Casimir inequalities for the spin-(1, 3/2, 3/2, 1) Heisenberg chain of linear tetramers

Each cell n ∈ ℤ has spins aₙ, bₙ, cₙ and dₙ of lengths 1, 3/2, 3/2 and 1 (ħ = 1), and

H = Σₙ [2 (aₙ·bₙ + cₙ·dₙ) + 4 bₙ·cₙ + dₙ·aₙ₊₁].

Bound the ground-state energy per cell, e, in exact rationals by adding angular momenta.

Bounds and percentage ranges are rounded outwards (lower ends down, upper ends up). The gap and percentages come from the printed bounds.

Averaged over n, let x = ⟨aₙ·bₙ + cₙ·dₙ⟩/2, y = ⟨bₙ·cₙ⟩ and z = ⟨dₙ·aₙ₊₁⟩, so that e = 4x + 4y + z. A block here is two groups of spins, with one coupling inside each and one between them. The pairs in a group of total length A add up to [A(A + 1) − Σs(s + 1)]/2, and groups of lengths A ≥ B have a scalar product in [−B(A + 1), AB]. A block's lowest level, averaged over its images under the lattice's symmetries, is a linear inequality on the means, and a linear program combines these.

Single bonds give x ≥ −5/2, y ≥ −15/4 and z ≥ −2, so e ≥ −10 − 15 − 2 = −27.

Blocks of three spins:
- b₁·(a₁ + c₁) ≥ −3/2×(5/2 + 1), so x + y ≥ −21/4 (the last optimum had −25/4).
- d₁·(c₁ + a₂) ≥ −1×(5/2 + 1), so x + z ≥ −7/2 (was −9/2).
Then e = 3(x + y) + (x + z) + y ≥ −63/4 − 7/2 − 15/4 = −23. An optimal point is x = −3/2, y = −15/4, z = −2. Such blocks of four, five or six gain nothing in x, y and z alone.

All two-group blocks of up to six among seven consecutive spins (ordered a₁, b₁, c₁, d₁, a₂, …), with 15 unknowns, stay at −23.

From above, take products of blocks in which two groups at full length are coupled to their least total spin. The projection theorem gives the moments, and a bond between blocks has their product. Periods of 1 and 2 cells were searched.
- Single spins, repeated every cell: point a₁, c₁ up and b₁, d₁ down. Then x = −3/2, y = −9/4 and z = −1, so e ≤ −16.
- Pairs, repeated every cell: couple b₁ with c₁ to a singlet, so that ⟨b₁·c₁⟩ = −15/4; couple d₁ with a₂ to a singlet, so that ⟨d₁·a₂⟩ = −2. Then x = 0, y = −15/4 and z = −2, so e ≤ −17.
- Up to five spins, repeated every cell: couple a₁ + c₁ (spin 5/2) with b₁ + d₁ (spin 5/2) to a singlet, so that, for example, ⟨a₁·d₁⟩ = −7/5, ⟨b₁·c₁⟩ = −63/20 and ⟨a₁·b₁⟩ = −21/10. Then x = −21/10, y = −63/20 and z = 0, so e ≤ −21.

Numerically, locally translation-invariant density matrices on 7 spins certify e ≥ −21.724 (3 s for the best cluster tried), and a matrix-product state of bond dimension 32 certifies e ≤ −21.548 (2 s). The gap between the rational bounds −23 and −21 is 2.00, about 9.3% of |e| ≈ 21.548. By the numerical bounds, the rational lower bound's own error is 63 to 73% of that gap.

The matrix-product state has x = −1.8716, y = −3.2269 and z = −1.1540 (uncertified). Its excess over −23 is the sum of each inequality's slack times its multiplier:

inequality | slack | multiplier | product
x + y ≥ −21/4 | 0.1515 | 3 | 0.4545
x + z ≥ −7/2 | 0.4744 | 1 | 0.4744
y ≥ −15/4 | 0.5231 | 1 | 0.5231

These products, from the rounded means, add up to 1.4520.